Exact dimer ground states of a spin-½ chain with two dimers per cell

Each cell n ∈ ℤ has spins aₙ, bₙ, cₙ and dₙ of length ½ (ħ = 1), in that order. With Tₙ = aₙ + bₙ and Uₙ = cₙ + dₙ,

H = D + λV, D = Σₙ [0.5 Tₙ² + 0.5 Uₙ²], V = Σₙ [bₙ·Tₙ₊₁ − cₙ·Tₙ + cₙ₊₁·Uₙ].

Singlets on these dimers have energy 0. Bracket the range −λ₋ ≤ λ ≤ λ₊ in which no state is lower.

Bounds are rounded outwards (lower ones down, upper ones up). Percentages come from the printed bounds.

If C is a spin, or a sum of spins, outside a dimer of total spin T, and has length at most ℓ, then −r T²/2 ≤ C·T ≤ ℓ T²/2, with r = 1 for ℓ = ½ and ℓ + 1 otherwise, the triplet being the worst case. H ≥ 0 as long as each dimer's term in D pays for its terms in λV.

For λ > 0, the terms of V, grouped by dimer, obey bₙ₋₁·Tₙ − cₙ·Tₙ ≥ −(1 + 1/2) Tₙ²/2 and cₙ₊₁·Uₙ ≥ −Uₙ²/2, so λ₊ ≥ 2/3. H is also the sum of the translates of

(1/12) T₁² + (5/12) T₂² + 0.5 U₁² + λ[b₁·T₂ − (2/3) c₁·T₁ − (1/3) c₂·T₂ + c₂·U₁],

which on a₁…c₂ first turns negative at |λ| = 0.7701 for total spin ½, 0.7917 for 3/2 and 2.1195 for 5/2 (and no sooner for any other), so λ₊ ≥ 0.77.

Any state with ⟨λV⟩ < 0 wins once |λ| > ⟨D⟩/|⟨V⟩|. Trial states that gained little or nothing are left out. As a product state that repeats every cell, couple b₁ with a₂ to a singlet, so that ⟨b₁·a₂⟩ = −3/4; likewise d₁ with c₂. Per cell this has ⟨D⟩ = 3/2 and ⟨V⟩ = −3/2, so λ₊ ≤ 1. The best state of a finite run, with singlets elsewhere, gives λ₊ ≤ 0.9867 on a₁…d₃ (total spin 1). Matrix-product states of bond dimension χ give λ₊ ≤ 1.6110/1.7717 ≤ 0.9093 (χ = 4), 0.8747/1.0470 ≤ 0.8355 (χ = 8) and 0.8372/1.0105 ≤ 0.8286 (χ = 16). Sharing each term among its copies in a cluster, equally or optimally, gives these lower bounds on λ₊:

best cluster tried of each length | equal shares | optimized | short of 0.8286 by | time
b₁…c₂ | 0.707 | 0.707 | 15% | 0.02 s
a₁…c₂ | 0.623 | 0.770 | 7.1% | 0.03 s
a₁…d₂ | 0.681 | 0.775 | 6.5% | 0.05 s
c₁…c₃ | 0.619 | 0.7809 | 5.8% | 0.08 s
b₁…c₃ | 0.756 | 0.797 | 3.8% | 0.2 s
a₁…c₃ | 0.683 | 0.809 | 2.4% | 0.8 s
a₁…d₃ | 0.731 | 0.812 | 2.0% | 4 s

So 0.812 ≤ λ₊ ≤ 0.8286. The lower bound comes from the row a₁…d₃, and the upper from the state with χ = 16, by separate certificates that are not printed.

For λ < 0, the terms of −V, grouped by dimer, obey cₙ·Tₙ − bₙ₋₁·Tₙ ≥ −(1 + 1/2) Tₙ²/2 and −cₙ₊₁·Uₙ ≥ −(1/2) Uₙ²/2, so λ₋ ≥ 2/3. H is also the sum of the translates of

0.125 T₁² + 0.375 T₂² + 0.375 U₁² + 0.125 U₂² + λ[b₁·T₂ − 0.5 c₁·T₁ − 0.5 c₂·T₂ + c₂·U₁],

which on a₁…d₂ first turns negative at |λ| = 1.0210 for total spin 0, 0.9392 for 1, 0.9814 for 2 and 1.5992 for 3 (and no sooner for any other), so λ₋ ≥ 0.939.

As a product state that repeats every cell, couple a₁ + d₁ (spin 1) with c₁ to total spin ½, pointing up, so that, for example, ⟨a₁·c₁⟩ = −1/2, ⟨aᶻ₁⟩ = 1/3 and ⟨cᶻ₁⟩ = −1/6; point b₁ up. Per cell this has ⟨D⟩ = 7/6 and ⟨V⟩ = 35/36, so λ₋ ≤ 6/5. Finite runs give λ₋ ≤ 1.1281 on a₁…d₂ (total spin 1) and 1.0612 on a₁…d₃ (1). Matrix-product states give λ₋ ≤ 1.5298/1.4562 ≤ 1.0506 (χ = 4), 1.2167/1.2054 ≤ 1.0094 (χ = 8) and 1.0976/1.0947 ≤ 1.0027 (χ = 16). The shares printed above for a₁…d₂ are rounded, so its optimized bound below is higher. Clusters give these lower bounds on λ₋:

best cluster tried of each length | equal shares | optimized | short of 1.0027 by | time
b₁…c₂ | 0.707 | 0.707 | 29% | 0.02 s
a₁…c₂ | 0.632 | 0.925 | 7.7% | 0.02 s
a₁…d₂ | 0.844 | 0.9419 | 6.1% | 0.03 s
a₁…a₃ | 0.844 | 0.9419 | 6.1% | 0.05 s
b₁…c₃ | 0.772 | 0.959 | 4.4% | 0.1 s
a₁…c₃ | 0.693 | 0.970 | 3.3% | 0.5 s
a₁…d₃ | 0.887 | 0.973 | 3.0% | 2 s

So 0.973 ≤ λ₋ ≤ 1.0027. The lower bound comes from the row a₁…d₃, and the upper from the state with χ = 16, by separate certificates that are not printed.